BN¹⁰⁺ at a bond length of 0.32: a lower bound from the local energy of a Jastrow function, built term by term from a shortlist

Two electrons move around these fixed nuclei, with positions (x, y, z) in bohr:
  1: charge 7 at (0, 0, −0.085)
  2: charge 5 at (0, 0, 0.235)
E is the ground-state energy. In atomic units, without the constant repulsion between the nuclei, H = −∇²/2 + V, where ∇ acts on the coordinates of both electrons, u is the distance between them, and V is 1/u plus the sum over electrons and nuclei of −(charge)/(distance). Write Δ for ∇².
A variational calculation with many Gaussians gives −79.154, a little above E (computed). The task is to prove a lower bound without a basis set.

Terms that are alike share a coefficient, and are written as sums:
  Σ is over all the nuclei
  Σ_A is over nucleus 1
  Σ_B is over nucleus 2
  Σ_K is over the pair (1, 2), 0.32 apart
Inside a sum, a is an electron's distance from the first nucleus and b from the second. So |∇a| = 1 and Δa = 2/a, and c = ∇a·∇b is the cosine of the angle between the directions to the two nuclei. Also r² = x² + y² + z². A term for one electron stands for its sum over both.
Terms for both electrons depend on u and, inside a sum, on the electrons' distances a₁ and a₂ from the nucleus, on Hylleraas's coordinates s = a₁ + a₂ and t = a₁ − a₂, and on the scalar product h of their positions measured from it. In those terms p = a₁a₂, and c is instead h/p, the cosine of the angle between the electrons. Then
  |∇s|² = 2, |∇t|² = 2, |∇u|² = 2, |∇h|² = (s² + t²)/2, ∇s·∇t = 0, ∇s·∇u = s(1 − c)/u, ∇s·∇h = sc, ∇t·∇u = t(1 + c)/u, ∇t·∇h = −tc, ∇u·∇h = −u, Δs = 2s/p, Δt = −2t/p, Δu = 4/u, Δh = 0.
They may also use v = z/√(0.03 + r²), with a subscript for the electron.

The local energy of φ = exp(−S) is
  W = Hφ/φ = V + ΔS/2 − |∇S|²/2.
For any state ψ, integration by parts gives ⟨ψ|H − W|ψ⟩ = ∫|∇ψ − ψ∇φ/φ|²/2 ≥ 0, so E ≥ inf W (Barta's inequality). Here S must be finite inside the region. It may have cusps, but no kink across a surface, which would add a delta function to W. W is concave in the coefficients of S, so optimizing them is a convex problem with one constraint for each configuration, and only a few constraints are active. Adding a multiple of f to S changes W at the rate Δf/2 − ∇S·∇f. It can raise the best bound by at most its coefficient times the sum of these rates, weighted by the active constraints' Lagrange multipliers. Limits are for ε → 0⁺. Where W diverges, the constraint is that its leading coefficient is not negative, and the rates are those of that coefficient. The rates use the printed coefficients. Multipliers and optimized values are only computed. The multipliers add up to 1, apart from those where W diverges, and negligible ones are left out. “Proved” means that W ≥ the bound was verified for all configurations by interval arithmetic on boxes, with 1/r as a coordinate far away, and with each pole bounded through its coefficient. In six dimensions that is costly, so only the last S is proved. To keep it affordable, the optimization holds the coefficient of each pole at a nucleus above 0.084, and that of 1/u above 0.15. The proved bound is rounded down, and the gaps and the final percentage come from the printed energies.

Start with S = α Σ_A(a) + β Σ_B(a), a product of orbitals on all the nuclei. W's poles at the nuclei must not be negative, so α ≥ 7 and β ≥ 5. But far away all the ∇a are parallel, so |∇S|² tends to at least 288, and the best bound is only −144. S needs each cusp only near its own nucleus.

The first new term comes from a scan of logarithms and reciprocals of sums over the nuclei, with constants sized from the charges and the variational calculation. Every candidate in turn is added, with all the coefficients roughly optimized, and one is picked by how much of the gap to the computed E it closes, with a penalty for its length. The other candidates shown are sampled afterwards, favouring those that gain, but leaving out any that beat it or nearly tie.

Round 1. About 55 candidates are tried for a term γf, including these:
  f = ln(Σ(1/(1 + a)²)), for which, with m for the sum, ∇m = Σ((−2/(1 + a)³)∇a), Δm = Σ(6/(1 + a)⁴ − 4/(a(1 + a)³)) and Δf = Δm/m − |∇m|²/m².
  f = ln(2 Σ_A(exp(−4a)) + Σ_B(exp(−4a))).
  f = ln(1.5 Σ_A(exp(−6a)) + Σ_B(exp(−6a))).
  f = ln(Σ(exp(−6a))), for which, with m for the sum, ∇m = Σ((−6 exp(−6a))∇a), Δm = Σ((36 − 12/a) exp(−6a)) and Δf = Δm/m − |∇m|²/m².
With all the coefficients optimized again:
  f | best γ | bound
  ln(Σ(1/(1 + a)²)) | −6.9 | −91.5
  ln(2 Σ_A(exp(−4a)) + Σ_B(exp(−4a))) | −2.0 | −82.2
  ln(1.5 Σ_A(exp(−6a)) + Σ_B(exp(−6a))) | −0.89 | −83.1
  ln(Σ(exp(−6a))) | −0.87 | −83.8
Keep ln(2 Σ_A(exp(−4a)) + Σ_B(exp(−4a))), so that S = α Σ_A(a) + β Σ_B(a) + γ ln(2 Σ_A(exp(−4a)) + Σ_B(exp(−4a))).
Refined further, the optimum has γ ≈ −1.97, β ≈ 0.142 and α ≈ 0.149, and before rounding gives inf W ≈ −82.2 (computed), which leaves a gap of 3.0 to the computed E.
At the optimum, the active constraints are:
  (1) electron 1 at (0.106, 0, −0.081), 0.11 from nucleus 1; electron 2 at (−0.166, 0, 0.213), 0.17 from nucleus 2; u ≈ 0.40: multiplier 1
  (2) electron 1 at (ε, 0, −0.085), on nucleus 1; electron 2 at (0.21, 0, 0.22), 0.21 from nucleus 2; u ≈ 0.37: εW → α − 3.51γ − 7 (to three digits), multiplier 0.42

Later terms often gain nothing until others are there, so a larger search, which is not shown, first makes a shortlist. From about 210 simple terms, sized in the same way, it adds many to S, picking each to reduce the mean square of W's shortfall below a goal near the computed E. It then drops the least useful of them until eight are left, and repeats the adding and dropping twice more.
The later rounds go back to the S of round 1, and only decide in what order to add these terms, and when to stop. Each optimizes roughly with every unused one, then fully with the three that look best, and keeps the best of those. Their pairs are tried too, and the best pair is kept instead if it does clearly better and none of the three gains much alone. Only then are the pairs shown, without near-ties. A few other terms are drawn at random for comparison. They are never kept, and are left out if they nearly tie with the best of the three, or beat it.

Round 2. The shortlist has eight candidates for a term δf, and these look best:
  f = ln(Σ(a)), for which, with m for the sum, ∇m = Σ((1)∇a), Δm = Σ(2/a) and Δf = Δm/m − |∇m|²/m².
  f = u/(0.5 + u), Δf = 4/(u(0.5 + u)) − 8/(0.5 + u)² + 4u/(0.5 + u)³.
  f = Σ_B(u²/(1 + s)), Δf = Σ_B(12/(1 + s) − 4s(1 − c)/(1 + s)² − 2su²/(p(1 + s)²) + 4u²/(1 + s)³).
Others, for comparison:
  f = Σ_B(ln(0.03 + a²)), Δf = Σ_B(6/(0.03 + a²) − 4a²/(0.03 + a²)²).
  f = Σ_B(1/((0.1 + a₁²)(0.1 + a₂²))).
  f = Σ(t²/(1 + s + u)), Δf = Σ(4/(1 + s + u) − 4t²/(p(1 + s + u)) − 4t²(2 + c)/(u(1 + s + u)²) − 2st²/(p(1 + s + u)²) + 4st²(1 − c)/(u(1 + s + u)³) + 8t²/(1 + s + u)³).
With all the coefficients optimized again:
  f | rates at (1), (2) | weighted sum | best δ | bound
  ln(Σ(a)) | −12, 3.1 | −11 | −0.078 | −81.7
  u/(0.5 + u) | −5.7, 0 | −5.7 | −0.14 | −81.5
  Σ_B(u²/(1 + s)) | −2.9, 0 | −2.9 | −0.14 | −81.9
  Σ_B(ln(0.03 + a²)) | −2.9, 0 | −2.9 | −0.045 | −82.1
  Σ_B(1/((0.1 + a₁²)(0.1 + a₂²))) | 160, 0 | 160 | 0.0021 | −81.9
  Σ(t²/(1 + s + u)) | 0.93, −0.47 | 0.73 | no gain (meaning under about 1% of what is left to gain)
Keep u/(0.5 + u), so that S = α Σ_A(a) + β Σ_B(a) + γ ln(2 Σ_A(exp(−4a)) + Σ_B(exp(−4a))) + δu/(0.5 + u).
Refined further, the optimum has δ ≈ −0.143, γ ≈ −2.01, β ≈ 0.156 and α ≈ 0.0695, and before rounding gives inf W ≈ −81.46 (computed), which leaves a gap of 2.3.
At the optimum, the active constraints are:
  (1) electron 1 at (0.096, 0.001, −0.074), 0.097 from nucleus 1; electron 2 at (0.172, 0, 0.238), 0.17 from nucleus 2; u ≈ 0.32: multiplier 0.98
  (2) electron 1 at (0.13, 0, −0.06), 0.13 from nucleus 1; electron 2 at (−0.19, 0, 0.2), 0.19 from nucleus 2; u ≈ 0.41: multiplier 0.02

Round 3. The shortlist has seven candidates for a term ηf, and these look best:
  f = ln(Σ(a)).
  f = v₁v₂.
  f = Σ_B(t²/(0.2 + s)), Δf = Σ_B(4/(0.2 + s) − 4t²/(p(0.2 + s)) − 2st²/(p(0.2 + s)²) + 4t²/(0.2 + s)³).
Others, for comparison:
  f = Σ_B(1/(0.3 + s)), Δf = Σ_B(4/(0.3 + s)³ − 2s/(p(0.3 + s)²)).
  f = ln(0.7 Σ_A(exp(−6a)) + Σ_B(exp(−6a))).
  f = Σ_A(t²/(0.2 + u)²), Δf = Σ_A(4/(0.2 + u)² − 4t²/(p(0.2 + u)²) − 8t²(2 + c)/(u(0.2 + u)³) + 12t²/(0.2 + u)⁴).
With all the coefficients optimized again:
  f | rates at (1), (2) | weighted sum | best η | bound
  ln(Σ(a)) | −9.8, −15 | −9.9 | −0.067 | −81.02
  v₁v₂ | 11, 5.6 | 11 | 0.029 | −81.19
  Σ_B(t²/(0.2 + s)) | 3.4, 3.1 | 3.4 | 0.13 | −81.14
  Σ_B(1/(0.3 + s)) | 4.0, 4.3 | 4.0 | 0.027 | −81.36
  ln(0.7 Σ_A(exp(−6a)) + Σ_B(exp(−6a))) | −1.1, 13 | −0.82 | −0.080 | −81.43
  Σ_A(t²/(0.2 + u)²) | −12, 5.0 | −12 | −0.042 | −81.21
Keep ln(Σ(a)), so that S = α Σ_A(a) + β Σ_B(a) + γ ln(2 Σ_A(exp(−4a)) + Σ_B(exp(−4a))) + δu/(0.5 + u) + η ln(Σ(a)).
Refined further, the optimum has η ≈ −0.0682, δ ≈ −0.213, γ ≈ −1.92, β ≈ 0.373 and α ≈ 0.569, and before rounding gives inf W ≈ −81.02 (computed), which leaves a gap of 1.9.
At the optimum, the active constraints are:
  (1) electron 1 at (0.09, 0, −0.04), 0.10 from nucleus 1; electron 2 at (0.2, 0, 0.32), 0.22 from nucleus 2; u ≈ 0.38: multiplier 1
  (2) electron 1 at (ε, 0, −0.085), on nucleus 1; electron 2 at (1.02, 0, 0.05), 1.0 from nuclei 1 and 2; u ≈ 1.0: εW → α − 3.51γ + 3.12η − 7 (to three digits), multiplier 1.5
  (3) electron 1 at (0.13, 0, −0.04), 0.14 from nucleus 1; electron 2 at (0.13 + 0.2ε, −0.2ε, ε − 0.04), 0.14 from nucleus 1; u → 0: εW → 3.85δ + 0.962 (to three digits), multiplier 0.069
  (4) electron 1 at (ε, 0, 0.235), on nucleus 2; electron 2 at (0.27, 0, −0.2), 0.29 from nucleus 1; u ≈ 0.51: εW → β − 2.57γ + 3.12η − 5 (to three digits), multiplier 0.051

Round 4. The shortlist has six candidates for a term ζf, and these look best:
  f = Σ_B(u²/(1 + s)).
  f = Σ_B(t²/(0.2 + s)).
  f = Σ(t²/(0.3 + s + u)), Δf = Σ(4/(0.3 + s + u) − 4t²/(p(0.3 + s + u)) − 4t²(2 + c)/(u(0.3 + s + u)²) − 2st²/(p(0.3 + s + u)²) + 4st²(1 − c)/(u(0.3 + s + u)³) + 8t²/(0.3 + s + u)³).
Another, for comparison:
  f = Σ_K(ln(a² + b²)), Δf = Σ_K(12/(a² + b²) − 4a²/(a² + b²)² − 4b²/(a² + b²)² − 8abc/(a² + b²)²).
With all the coefficients optimized again:
  f | rates at (1), (2), (3), (4) | weighted sum | best ζ | bound
  Σ_B(u²/(1 + s)) | 1.9, 0, 0, −0.11 | 1.9 | 0.059 | −80.93
  Σ_B(t²/(0.2 + s)) | 4.0, 0, 0, −2.0 | 3.9 | 0.060 | −80.91
  Σ(t²/(0.3 + s + u)) | −1.3, −1.1, 0, −0.92 | −3.0 | −0.086 | −80.96
  Σ_K(ln(a² + b²)) | −0.24, 0, 0, 0 | −0.24 | no gain
Some pairs, as ζf + κg:
  f | g | best ζ, κ | bound
  Σ_B(u²/(1 + s)) | Σ(t²/(0.3 + s + u)) | 0.041, −0.032 | −80.92
  Σ_B(t²/(0.2 + s)) | Σ(t²/(0.3 + s + u)) | 0.10, −0.13 | −80.72
  Σ_B(t²/(0.2 + s)) | Σ_B(u²/(1 + s)) | 0.036, 0.059 | −80.87
Keep Σ_B(t²/(0.2 + s)) and Σ(t²/(0.3 + s + u)), so that S = α Σ_A(a) + β Σ_B(a) + γ ln(2 Σ_A(exp(−4a)) + Σ_B(exp(−4a))) + δu/(0.5 + u) + η ln(Σ(a)) + ζ Σ_B(t²/(0.2 + s)) + κ Σ(t²/(0.3 + s + u)).
Refined further, the optimum has κ ≈ −0.132, ζ ≈ 0.0984, η ≈ −0.0763, δ ≈ −0.213, γ ≈ −2, β ≈ 0.303 and α ≈ 0.287, and before rounding gives inf W ≈ −80.72 (computed), which leaves a gap of 1.6.
At the optimum, the active constraints are:
  (1) electron 1 at (0.104, 0, −0.031), 0.12 from nucleus 1; electron 2 at (0.233, 0, 0.21), 0.23 from nucleus 2; u ≈ 0.27: multiplier 0.67
  (2) electron 1 at (0.26, 0, 0.01), 0.28 from nucleus 1; electron 2 at (−0.26, 0, 0.01), 0.28 from nucleus 1; u ≈ 0.52: multiplier 0.33
  (3) electron 1 at (ε, 0, 0.235), on nucleus 2; electron 2 at (0.9/ε, 0, 0.4/ε), far away: εW → β − 2.57γ + 3.12η − 3ζ − 1.25κ − 5 (to three digits), multiplier 1
  (4) electron 1 at (0.13, 0, −0.04), 0.14 from nucleus 1; electron 2 at (0.13 + 0.3ε, −0.8ε, −0.04 − 0.6ε), 0.14 from nucleus 1; u → 0: εW → 3.83δ + 0.958 (to three digits), multiplier 0.0072
  (5) electron 1 at (ε², 0, −0.085), on nucleus 1; electron 2 at (ε, 0, 0.2ε − 0.085), on nucleus 1; u → 0: ε²W → α − 3.51γ + 3.12η − 7 (to three digits), multiplier 3.3

Round 5. The shortlist has four candidates for a term νf, and these look best:
  f = Σ_A(t²u/(0.2 + s)³), Δf = Σ_A(4t²(2 + c)/(u(0.2 + s)³) + 4u/(0.2 + s)³ − 4t²u/(p(0.2 + s)³) + 6st²(c − 1)/(u(0.2 + s)⁴) − 6st²u/(p(0.2 + s)⁴) + 24t²u/(0.2 + s)⁵).
  f = Σ_K(1/(0.01 + ab)), Δf = Σ_K(−2a/(b(0.01 + ab)²) − 2b/(a(0.01 + ab)²) − 2c/(0.01 + ab)² + 2a²/(0.01 + ab)³ + 2b²/(0.01 + ab)³ + 4abc/(0.01 + ab)³).
  f = Σ_B(u²/(1 + s)).
Another, for comparison:
  f = ln(Σ(1/(0.1 + a)²)), for which, with m for the sum, ∇m = Σ((−2/(0.1 + a)³)∇a), Δm = Σ(6/(0.1 + a)⁴ − 4/(a(0.1 + a)³)) and Δf = Δm/m − |∇m|²/m².
With all the coefficients optimized again:
  f | rates at (1), (2), (3), (4), (5) | weighted sum | best ν | bound
  Σ_A(t²u/(0.2 + s)³) | 4.9, 2.4, 0, 0, 0 | 4.1 | 0.041 | −80.58
  Σ_K(1/(0.01 + ab)) | 1100, 730, −3200, 0, −3200 | −13000 | −0.000051 | −80.26
  Σ_B(u²/(1 + s)) | 3.3, −5.4, −1.0, 0, 0 | −0.57 | no gain
  ln(Σ(1/(0.1 + a)²)) | 35, 48, −19, 0, −19 | −42 | −0.011 | −80.39
Keep Σ_K(1/(0.01 + ab)), so that S = α Σ_A(a) + β Σ_B(a) + γ ln(2 Σ_A(exp(−4a)) + Σ_B(exp(−4a))) + δu/(0.5 + u) + η ln(Σ(a)) + ζ Σ_B(t²/(0.2 + s)) + κ Σ(t²/(0.3 + s + u)) + ν Σ_K(1/(0.01 + ab)).
Refined further, the optimum has ν ≈ −0.0000506, κ ≈ −0.199, ζ ≈ 0.162, η ≈ −0.0867, δ ≈ −0.206, γ ≈ −1.95, β ≈ 0.452 and α ≈ 0.348, and before rounding gives inf W ≈ −80.26 (computed), which leaves a gap of 1.1.
At the optimum, the active constraints are:
  (1) electron 1 at (0.105, 0, −0.09), 0.11 from nucleus 1; electron 2 at (0.214, 0, 0.199), 0.22 from nucleus 2; u ≈ 0.31: multiplier 0.412
  (2) electron 1 at (−0.14, 0, −0.15), 0.15 from nucleus 1; electron 2 at (0.21, 0, 0.21), 0.21 from nucleus 2; u ≈ 0.50: multiplier 0.41
  (3) electron 1 at (0, 0, −0.034), 0.051 from nucleus 1; electron 2 at (0, 0, 0.118), 0.12 from nucleus 2; u ≈ 0.15: multiplier 0.14
  (4) electron 1 at (0, 0, 0.266), 0.031 from nucleus 2; electron 2 at (0.01/ε, 0, −1/ε), far away: multiplier 0.03
  (5) electron 1 at (0, 0, 0.17), 0.065 from nucleus 2; electron 2 at (0, 0, −0.21), 0.13 from nucleus 1; u ≈ 0.38: multiplier 0.008
  (6) electron 1 at (ε², 0, −0.085), on nucleus 1; electron 2 at (ε, 0, 0.2ε − 0.085), on nucleus 1; u → 0: ε²W → α − 3.51γ + 3.12η − 3200ν − 7 (to three digits), multiplier 0.17

Round 6. The shortlist has three candidates for a term τf:
  f = Σ_A(t²u/(0.2 + s)³).
  f = v₁v₂.
  f = Σ_B(u²/(1 + s)).
Others, for comparison:
  f = Σ_A(ln(0.5 + a)), Δf = Σ_A(2/(a(0.5 + a)) − 1/(0.5 + a)²).
  f = Σ_A(u²/(0.2 + s)³), Δf = Σ_A(12/(0.2 + s)³ − 12s(1 − c)/(0.2 + s)⁴ − 6su²/(p(0.2 + s)⁴) + 24u²/(0.2 + s)⁵).
One term drawn for comparison is left out, because its weighted sum of rates is unreliable.
With all the coefficients optimized again:
  f | rates at (1), (2), (3), (4), (5), (6) | weighted sum | best τ | bound
  Σ_A(t²u/(0.2 + s)³) | 3.6, 2.1, 6.6, 0, 5.6, 0 | 3.3 | 0.045 | −80.15
  v₁v₂ | 11, 13, −2.3, 20, 36, 0 | 10 | 0.015 | −80.14
  Σ_B(u²/(1 + s)) | 2.3, −5.1, 5.1, −49, −0.43, 0 | −1.9 | no gain
  Σ_A(ln(0.5 + a)) | −2.20, −7.74, 28.9, −7.10, 3.22, 2.00 | 0.12 | no gain
  Σ_A(u²/(0.2 + s)³) | 17, −15, 63, 0, −29, 0 | 9.4 | 0.0026 | −80.24
Keep v₁v₂, so that S = α Σ_A(a) + β Σ_B(a) + γ ln(2 Σ_A(exp(−4a)) + Σ_B(exp(−4a))) + δu/(0.5 + u) + η ln(Σ(a)) + ζ Σ_B(t²/(0.2 + s)) + κ Σ(t²/(0.3 + s + u)) + ν Σ_K(1/(0.01 + ab)) + τv₁v₂.
Refined further, the optimum has τ ≈ 0.0154, ν ≈ −0.000056, κ ≈ −0.205, ζ ≈ 0.156, η ≈ −0.0816, δ ≈ −0.194, γ ≈ −1.93, β ≈ 0.455 and α ≈ 0.394, and before rounding gives inf W ≈ −80.14 (computed), which leaves a gap of 0.99.
At the optimum, the active constraints are:
  (1) electron 1 at (0.17, 0, −0.09), 0.17 from nucleus 1; electron 2 at (−0.25, 0, 0.17), 0.26 from nucleus 2; u ≈ 0.49: multiplier 0.6
  (2) electron 1 at (0.085, 0, −0.055), 0.090 from nucleus 1; electron 2 at (0.189, 0, 0.181), 0.20 from nucleus 2; u ≈ 0.26: multiplier 0.18
  (3) electron 1 at (0, 0, −0.027), 0.058 from nucleus 1; electron 2 at (0, 0, 0.148), 0.087 from nucleus 2; u ≈ 0.18: multiplier 0.12
  (4) electron 1 at (0, 0, −0.127), 0.042 from nucleus 1; electron 2 at (0, 0, −0.245), 0.16 from nucleus 1; u ≈ 0.12: multiplier 0.07
  (5) electron 1 at (0, 0, 0.263), 0.028 from nucleus 2; electron 2 at (0, 0, −1/ε), far away: multiplier 0.03
  (6) electron 1 at (ε², 0, −0.085), on nucleus 1; electron 2 at (ε, 0, 0.2ε − 0.085), on nucleus 1; u → 0: ε²W → α − 3.51γ + 3.12η − 3200ν − 7 (to three digits), multiplier 0.11

Round 7. The shortlist has two candidates for a term ξf:
  f = Σ_A(t²u/(0.2 + s)³).
  f = Σ_B(u²/(1 + s)).
Another, for comparison:
  f = Σ_B(ln(1 + s + u)), Δf = Σ_B(4/(u(1 + s + u)) + 2s/(p(1 + s + u)) − 4/(1 + s + u)² − 2s(1 − c)/(u(1 + s + u)²)).
With all the coefficients optimized again:
  f | rates at (1), (2), (3), (4), (5), (6) | weighted sum | best ξ | bound
  Σ_A(t²u/(0.2 + s)³) | 2.0, 4.6, 6.9, 6.7, 0, 0 | 3.3 | 0.048 | −80.02
  Σ_B(u²/(1 + s)) | −4.9, 3.4, 5.5, 3.4, −53, 0 | −3.0 | −0.034 | −80.09
  Σ_B(ln(1 + s + u)) | −7.4, 4.0, 24, 2.4, 0, 0 | −0.67 | −0.036 | −80.13
Keep Σ_A(t²u/(0.2 + s)³), so that S = α Σ_A(a) + β Σ_B(a) + γ ln(2 Σ_A(exp(−4a)) + Σ_B(exp(−4a))) + δu/(0.5 + u) + η ln(Σ(a)) + ζ Σ_B(t²/(0.2 + s)) + κ Σ(t²/(0.3 + s + u)) + ν Σ_K(1/(0.01 + ab)) + τv₁v₂ + ξ Σ_A(t²u/(0.2 + s)³).
Refined further, the optimum has ξ ≈ 0.0476, τ ≈ 0.0214, ν ≈ −0.0000531, κ ≈ −0.223, ζ ≈ 0.157, η ≈ −0.079, δ ≈ −0.207, γ ≈ −1.92, β ≈ 0.435 and α ≈ 0.406, and before rounding gives inf W ≈ −80.02 (computed), which leaves a gap of 0.87.

Round 8. The shortlist has one candidate for a term θf:
  f = Σ_B(u²/(1 + s)).
Others, for comparison:
  f = Σ_K((a − b)⁴), Δf = Σ_K(8(a − b)³/a − 8(a − b)³/b + 24(1 − c)(a − b)²).
  f = Σ(t²u/(1 + s)³), Δf = Σ(4t²(2 + c)/(u(1 + s)³) + 4u/(1 + s)³ − 4t²u/(p(1 + s)³) + 6st²(c − 1)/(u(1 + s)⁴) − 6st²u/(p(1 + s)⁴) + 24t²u/(1 + s)⁵).
With all the coefficients optimized again:
  f | best θ | bound
  Σ_B(u²/(1 + s)) | −0.050 | −79.89
  Σ_K((a − b)⁴) | no gain
  Σ(t²u/(1 + s)³) | no gain
Keep Σ_B(u²/(1 + s)), so that S = α Σ_A(a) + β Σ_B(a) + γ ln(2 Σ_A(exp(−4a)) + Σ_B(exp(−4a))) + δu/(0.5 + u) + η ln(Σ(a)) + ζ Σ_B(t²/(0.2 + s)) + κ Σ(t²/(0.3 + s + u)) + ν Σ_K(1/(0.01 + ab)) + τv₁v₂ + ξ Σ_A(t²u/(0.2 + s)³) + θ Σ_B(u²/(1 + s)).
Refined further, the optimum has θ ≈ −0.0493, ξ ≈ 0.0645, τ ≈ 0.0209, ν ≈ −0.000059, κ ≈ −0.322, ζ ≈ 0.225, η ≈ −0.0929, δ ≈ −0.202, γ ≈ −1.93, β ≈ 0.482 and α ≈ 0.399, and before rounding gives inf W ≈ −79.89 (computed), which leaves a gap of 0.74.

With the coefficients rounded one at a time, optimizing the rest again, and with room left for the interval arithmetic,
  S = 0.4 Σ_A(a) + 0.47 Σ_B(a) − 1.93 ln(2 Σ_A(exp(−4a)) + Σ_B(exp(−4a))) − 0.2u/(0.5 + u) − 0.09 ln(Σ(a)) + 0.23 Σ_B(t²/(0.2 + s)) − 0.34 Σ(t²/(0.3 + s + u)) − 0.00006 Σ_K(1/(0.01 + ab)) + 0.02v₁v₂ + 0.07 Σ_A(t²u/(0.2 + s)³) − 0.05 Σ_B(u²/(1 + s))
is proved to give E ≥ −79.96. Without the electrons' repulsion the energy would be −83.38 (computed), so the bound recovers about 81% of what the repulsion adds.